H₄³⁺ as a square: a lower bound from the local energy, built term by term

An electron moves around these fixed nuclei, with positions (x, y, z) in bohr:
  1: charge 1 at (0.7, 0.7, 0)
  2: charge 1 at (−0.7, 0.7, 0)
  3: charge 1 at (−0.7, −0.7, 0)
  4: charge 1 at (0.7, −0.7, 0)
E is the ground-state energy. In atomic units, without the constant repulsion between the nuclei, H = −∇²/2 + V, where V is the sum over the nuclei of −(charge)/(distance from the nucleus). Write Δ for ∇².
A variational calculation with many Gaussians gives E ≈ −2.7457 (computed). The task is to prove a lower bound without a basis set.

Terms that are alike share a coefficient, and are written as sums:
  Σ is over all the nuclei
  Σ_K is over the pairs (1, 2), (1, 4), (2, 3) and (3, 4), 1.4 apart
  Σ_L is over the pairs (1, 3) and (2, 4), 2.0 apart
  Σ_T is over the triples (1, 2, 3), (1, 4, 3), (2, 1, 4) and (2, 3, 4)
Inside a sum, a, b and d are the electron's distances from the first, second and third nucleus. So |∇a| = 1 and Δa = 2/a, and c = ∇a·∇b is the cosine of the angle between the directions to the two nuclei. Also r² = x² + y² + z².

The local energy of φ = exp(−S) is
  W = Hφ/φ = V + ΔS/2 − |∇S|²/2.
For any state ψ, integration by parts gives ⟨ψ|H − W|ψ⟩ = ∫|∇ψ − ψ∇φ/φ|²/2 ≥ 0, so E ≥ inf W (Barta's inequality). Here S must be finite inside the region. It may have cusps, but no kink across a surface, which would add a delta function to W. W is concave in the coefficients of S, so optimizing them is a convex problem with one constraint for each configuration, and only a few constraints are active. Adding a multiple of f to S changes W at the rate Δf/2 − ∇S·∇f. It can raise the best bound by at most its coefficient times the sum of these rates, weighted by the active constraints' Lagrange multipliers. Limits are for ε → 0⁺. Where W diverges, the constraint is that its leading coefficient is not negative, and the rates are those of that coefficient. The rates use the printed coefficients. Multipliers and optimized values are only computed. The multipliers add up to 1, apart from those where W diverges, and negligible ones are left out. “Proved” means that W ≥ the bound was verified for all configurations by interval arithmetic on boxes, with 1/r as a coordinate far away, and with each pole bounded through its coefficient. Proved bounds are rounded down, and the gaps and their percentages come from the bounds and E as printed.

Start with S = α Σ(a), a product of orbitals on all the nuclei. W's poles at the nuclei must not be negative, so α ≥ 1. But far away all the ∇a are parallel, so |∇S|² tends to at least 16, and the best bound is only −8. S needs each cusp only near its own nucleus.

Each new term comes from a scan of simple ones, with additive constants sized from the variational calculation. Every candidate in turn is added, with all the coefficients roughly optimized, and one is picked by how close its bound comes to the computed E, with a penalty for a long formula. The other candidates shown are sampled afterwards, favouring those that gain, but leaving out any that beat it or nearly tie. Pairs of the candidates shown are tried too, though some may be skipped. A pair is kept only if it looks clearly better than those tried that include the term picked and have no tiny coefficient. The search also tries dropping a term that it added earlier, or changing any additive constant in it. These tries are reported only when they are adopted.

Round 1. About 80 candidates are tried for a term βf, including these:
  f = Σ_K(ab/(1 + a + b)), Δf = Σ_K(2a/(b(1 + a + b)) + 2b/(a(1 + a + b)) + 2c/(1 + a + b) − 2a(2 + c)/(1 + a + b)² − 2b(2 + c)/(1 + a + b)² + 4ab(1 + c)/(1 + a + b)³).
  f = ln(Σ(exp(−a))), for which, with m for the sum, ∇m = Σ((−exp(−a))∇a), Δm = Σ((1 − 2/a) exp(−a)) and Δf = Δm/m − |∇m|²/m².
  f = √(3 + r²), Δf = 3/√(3 + r²) − r²/((3 + r²)√(3 + r²)).
  f = Σ_L((a − b)⁴), Δf = Σ_L(8(a − b)³/a − 8(a − b)³/b + 24(1 − c)(a − b)²).
  f = Σ_L(ln(a + b)), Δf = Σ_L(2/(a(a + b)) + 2/(b(a + b)) − 2(1 + c)/(a + b)²).
  f = z²/(0.3 + r²), Δf = 2/(0.3 + r²) − 14z²/(0.3 + r²)² + 8r²z²/(0.3 + r²)³.
  f = 1/Σ(1/(5 + a)), for which, with m for the sum, ∇m = Σ((−1/(5 + a)²)∇a), Δm = Σ(2/(5 + a)³ − 2/(a(5 + a)²)) and Δf = 2|∇m|²/m³ − Δm/m².
With all the coefficients optimized again:
  f | best β | bound
  Σ_K(ab/(1 + a + b)) | 1.1 | −2.98
  ln(Σ(exp(−a))) | −1.5 | −2.82
  √(3 + r²) | −4.0 | −3.22
  Σ_L((a − b)⁴) | −0.020 | −3.06
  Σ_L(ln(a + b)) | 0.41 | −6.10
  z²/(0.3 + r²) | no gain (meaning under about 1% of what is left to gain)
  1/Σ(1/(5 + a)) | 20 | −2.88
Keep ln(Σ(exp(−a))), so that S = α Σ(a) + β ln(Σ(exp(−a))).
With β = −1.51 and α = 0.118, E ≥ −2.825 is proved, which leaves a gap of 0.079 to the computed E.
At the optimum, the active constraints are:
  (1) (0, 0, 0.66), 1.2 from nuclei 1, 2, 3 and 4: multiplier 0.68
  (2) (0.94, 0.93, 0), 0.33 from nucleus 1: multiplier 0.32

Round 2. About 80 candidates are tried for a term γf, including these:
  f = 1/Σ(a), for which, with m for the sum, ∇m = Σ((1)∇a), Δm = Σ(2/a) and Δf = 2|∇m|²/m³ − Δm/m².
  f = Σ_T(ln(a² + b² + d²)).
  f = √(3 + r²).
  f = Σ_K(1/(a² + b²)), Δf = Σ_K(−12/(a² + b²)² + 8a²/(a² + b²)³ + 8b²/(a² + b²)³ + 16abc/(a² + b²)³).
  f = Σ(a²/(3 + a)), Δf = Σ(6/(3 + a) − 6a/(3 + a)² + 2a²/(3 + a)³).
  f = Σ_K(1/(a + b)), Δf = Σ_K(−2/(a(a + b)²) − 2/(b(a + b)²) + 4(1 + c)/(a + b)³).
With all the coefficients optimized again:
  f | rates at (1), (2) | weighted sum | best γ | bound
  1/Σ(a) | 0.0050, 0.12 | 0.042 | 0.30 | −2.815
  Σ_T(ln(a² + b² + d²)) | 2.20, −4.56 | 0.037 | no gain
  √(3 + r²) | 0.38, −0.51 | 0.095 | 0.79 | −2.774
  Σ_K(1/(a² + b²)) | 1.1, 1.8 | 1.3 | 0.017 | −2.805
  Σ(a²/(3 + a)) | 0.94, −1.3 | 0.22 | 0.16 | −2.788
  Σ_K(1/(a + b)) | 0.45, 1.2 | 0.69 | 0.080 | −2.779
Keep √(3 + r²), so that S = α Σ(a) + β ln(Σ(exp(−a))) + γ√(3 + r²).
With γ = 0.8, β = −1.777 and α = −0.0824, E ≥ −2.775 is proved, which leaves a gap of 0.029.
At the optimum, the active constraints are:
  (1) (0, 0, 0), 0.99 from nuclei 1, 2, 3 and 4: multiplier 0.48
  (2) (0.97, 0.97, 0), 0.38 from nucleus 1: multiplier 0.36
  (3) (1.6, 1.6, 0), 1.3 from nucleus 1: multiplier 0.16

Round 3. About 60 candidates are tried for a term δf, including these:
  f = x²y²/(1 + r²)², Δf = 2x²/(1 + r²)² + 2y²/(1 + r²)² − 44x²y²/(1 + r²)³ + 24r²x²y²/(1 + r²)⁴.
  f = Σ_K(ln(a² + b²)), Δf = Σ_K(12/(a² + b²) − 4a²/(a² + b²)² − 4b²/(a² + b²)² − 8abc/(a² + b²)²).
  f = ln(Σ(1/(2 + a²))), for which, with m for the sum, ∇m = Σ((−2a/(2 + a²)²)∇a), Δm = Σ(8a²/(2 + a²)³ − 6/(2 + a²)²) and Δf = Δm/m − |∇m|²/m².
  f = x²y²/(3 + r²)², Δf = 2x²/(3 + r²)² + 2y²/(3 + r²)² − 44x²y²/(3 + r²)³ + 24r²x²y²/(3 + r²)⁴.
  f = 1/Σ(1/(0.5 + a)), for which, with m for the sum, ∇m = Σ((−1/(0.5 + a)²)∇a), Δm = Σ(2/(0.5 + a)³ − 2/(a(0.5 + a)²)) and Δf = 2|∇m|²/m³ − Δm/m².
  f = Σ_L(ab/(a + b)), Δf = Σ_L(2a/(b(a + b)) + 2b/(a(a + b)) + 2c/(a + b) − 2a(2 + c)/(a + b)² − 2b(2 + c)/(a + b)² + 4ab(1 + c)/(a + b)³).
With all the coefficients optimized again:
  f | rates at (1), (2), (3) | weighted sum | best δ | bound
  x²y²/(1 + r²)² | 0, −0.50, −0.31 | −0.23 | −0.040 | −2.7671
  Σ_K(ln(a² + b²)) | 8.2, −4.9, −5.5 | 1.3 | 0.019 | −2.7569
  ln(Σ(1/(2 + a²))) | −0.57, 0.13, 0.93 | −0.078 | −0.10 | −2.7691
  x²y²/(3 + r²)² | 0, −0.18, −0.23 | −0.10 | −0.12 | −2.7681
  1/Σ(1/(0.5 + a)) | 0.085, −0.0022, −0.40 | −0.024 | −0.25 | −2.7706
  Σ_L(ab/(a + b)) | 0, −0.22, −1.6 | −0.34 | −0.052 | −2.7603
Keep Σ_K(ln(a² + b²)), so that S = α Σ(a) + β ln(Σ(exp(−a))) + γ√(3 + r²) + δ Σ_K(ln(a² + b²)).
With δ = 0.018, γ = 0.9, β = −1.874 and α = −0.148, E ≥ −2.7574 is proved, which leaves a gap of 0.012.
At the optimum, the active constraints are:
  (1) (0, 1.43, 0), 1.0 from nuclei 1 and 2: multiplier 0.61
  (2) (0, 0, 0.26), 1.0 from nuclei 1, 2, 3 and 4: multiplier 0.36
  (3) (0.77, 0.77, 0), 0.099 from nucleus 1: multiplier 0.03
  (4) (0.7 + ε, 0.7, 0), on nucleus 1: εW → α − 0.613β − 1 (to three digits), multiplier 0.16

Round 4. About 55 candidates are tried for a term ηf, including these:
  f = 1/Σ(1/(0.5 + a)).
  f = Σ_K(ln(1 + (a − b)²)), Δf = Σ_K(4(a − b)/(a(1 + (a − b)²)) − 4(a − b)/(b(1 + (a − b)²)) + 4(1 − c)/(1 + (a − b)²) + 8(a − b)²(c − 1)/(1 + (a − b)²)²).
  f = Σ_K((a − b)⁴), Δf = Σ_K(8(a − b)³/a − 8(a − b)³/b + 24(1 − c)(a − b)²).
  f = x²y²/(3 + r²)².
With all the coefficients optimized again:
  f | rates at (1), (2), (3), (4) | weighted sum | best η | bound
  1/Σ(1/(0.5 + a)) | −0.17, 0.059, 2.3, 0.33 | 0.039 | 0.082 | −2.7553
  Σ_K(ln(1 + (a − b)²)) | 0.50, 7.5, −18, −1.9 | 2.2 | 0.0023 | −2.7530
  Σ_K((a − b)⁴) | −10, 0, −170, −22 | −15 | −0.00057 | −2.7508
  x²y²/(3 + r²)² | 0.080, 0, −0.11, 0 | 0.046 | 0.028 | −2.7557
Keep Σ_K((a − b)⁴), so that S = α Σ(a) + β ln(Σ(exp(−a))) + γ√(3 + r²) + δ Σ_K(ln(a² + b²)) + η Σ_K((a − b)⁴).
With η = −0.0006, δ = 0.018, γ = 0.91, β = −1.86 and α = −0.1468, E ≥ −2.751 is proved, which leaves a gap of 0.0053.
At the optimum, the active constraints are:
  (1) (0.44, 1.34, 0), 0.69 from nucleus 1: multiplier 0.55
  (2) (0.4, 0.4, 0.3), 0.52 from nucleus 1: multiplier 0.24
  (3) (0.44, 0.44, 0), 0.37 from nucleus 1: multiplier 0.14
  (4) (1.3, 0, 0.4), 1.0 from nuclei 1 and 4: multiplier 0.04
  (5) (0, 0, 0.3), 1.0 from nuclei 1, 2, 3 and 4: multiplier 0.03

Round 5. About 50 candidates are tried for a term ζf, including these:
  f = Σ_K(1/(1 + ab)), Δf = Σ_K(−2a/(b(1 + ab)²) − 2b/(a(1 + ab)²) − 2c/(1 + ab)² + 2a²/(1 + ab)³ + 2b²/(1 + ab)³ + 4abc/(1 + ab)³).
  f = Σ_L(ln(1 + ab)), Δf = Σ_L(2a/(b(1 + ab)) + 2b/(a(1 + ab)) + 2c/(1 + ab) − a²/(1 + ab)² − b²/(1 + ab)² − 2abc/(1 + ab)²).
  f = Σ(ln(0.3 + a)), Δf = Σ(2/(a(0.3 + a)) − 1/(0.3 + a)²).
  f = Σ_K((a − b)²), Δf = Σ_K(12 − 4a/b − 4b/a − 4c).
  f = ln(0.3 + r²), Δf = 6/(0.3 + r²) − 4r²/(0.3 + r²)².
  f = Σ_K(1/(3 + ab)), Δf = Σ_K(−2a/(b(3 + ab)²) − 2b/(a(3 + ab)²) − 2c/(3 + ab)² + 2a²/(3 + ab)³ + 2b²/(3 + ab)³ + 4abc/(3 + ab)³).
The rates are left out, because not all their weighted sums are reliable.
With all the coefficients optimized again:
  f | best ζ | bound
  Σ_K(1/(1 + ab)) | 0.0041 | −2.7499
  Σ_L(ln(1 + ab)) | −0.0062 | −2.7497
  Σ(ln(0.3 + a)) | −0.0040 | −2.7501
  Σ_K((a − b)²) | −0.0016 | −2.7505
  ln(0.3 + r²) | no gain
  Σ_K(1/(3 + ab)) | 0.016 | −2.7503
Keep Σ_L(ln(1 + ab)), so that S = α Σ(a) + β ln(Σ(exp(−a))) + γ√(3 + r²) + δ Σ_K(ln(a² + b²)) + η Σ_K((a − b)⁴) + ζ Σ_L(ln(1 + ab)).
With ζ = −0.006, η = −0.0006, δ = 0.017, γ = 0.884, β = −1.856 and α = −0.13704, E ≥ −2.7499 is proved, which leaves a gap of 0.0042.
At the optimum, the active constraints are:
  (1) (0.41, 0.41, 0.36), 0.55 from nucleus 1: multiplier 0.54
  (2) (0, 0, 1.9), 2.1 from nuclei 1, 2, 3 and 4: multiplier 0.21
  (3) (0.91, 0.91, 0), 0.30 from nucleus 1: multiplier 0.17
  (4) (0, 1.19, 0.55), 1.0 from nuclei 1 and 2: multiplier 0.08

Round 6. About 45 candidates are tried for a term κf, including these:
  f = ln(1 + r²), Δf = 6/(1 + r²) − 4r²/(1 + r²)².
  f = x²y²/(0.3 + r²)², Δf = 2x²/(0.3 + r²)² + 2y²/(0.3 + r²)² − 44x²y²/(0.3 + r²)³ + 24r²x²y²/(0.3 + r²)⁴.
  f = 1/Σ(a).
  f = Σ_K(1/(a² + b²)).
  f = Σ_L(ln(0.3 + ab)), Δf = Σ_L(2a/(b(0.3 + ab)) + 2b/(a(0.3 + ab)) + 2c/(0.3 + ab) − a²/(0.3 + ab)² − b²/(0.3 + ab)² − 2abc/(0.3 + ab)²).
One more from the sample is left out, because its weighted sum of rates is unreliable.
With all the coefficients optimized again:
  f | rates at (1), (2), (3), (4) | weighted sum | best κ | bound
  ln(1 + r²) | 1.04, −1.22, −1.11, −0.824 | 0.051 | 0.0094 | −2.7493
  x²y²/(0.3 + r²)² | −0.32, 0, −0.81, 0.35 | −0.28 | −0.0060 | −2.7485
  1/Σ(a) | −0.089, 0.084, 0.11, 0.095 | −0.0041 | −0.059 | −2.7496
  Σ_K(1/(a² + b²)) | −0.55, 0.73, 1.8, 1.4 | 0.27 | 0.0056 | −2.7486
  Σ_L(ln(0.3 + ab)) | 1.08, −2.44, −0.504, −1.82 | −0.16 | −0.00035 | −2.7497
Keep x²y²/(0.3 + r²)², so that S = α Σ(a) + β ln(Σ(exp(−a))) + γ√(3 + r²) + δ Σ_K(ln(a² + b²)) + η Σ_K((a − b)⁴) + ζ Σ_L(ln(1 + ab)) + κx²y²/(0.3 + r²)².
With κ = −0.006, ζ = −0.013, η = −0.00096, δ = 0.013, γ = 0.829, β = −1.8207 and α = −0.11005, E ≥ −2.7487 is proved, which leaves a gap of 0.0030.

In all, S = −0.11005 Σ(a) − 1.8207 ln(Σ(exp(−a))) + 0.829√(3 + r²) + 0.013 Σ_K(ln(a² + b²)) − 0.00096 Σ_K((a − b)⁴) − 0.013 Σ_L(ln(1 + ab)) − 0.006x²y²/(0.3 + r²)²
gives E ≥ −2.7487. The gap is 0.11% of the binding energy, −E.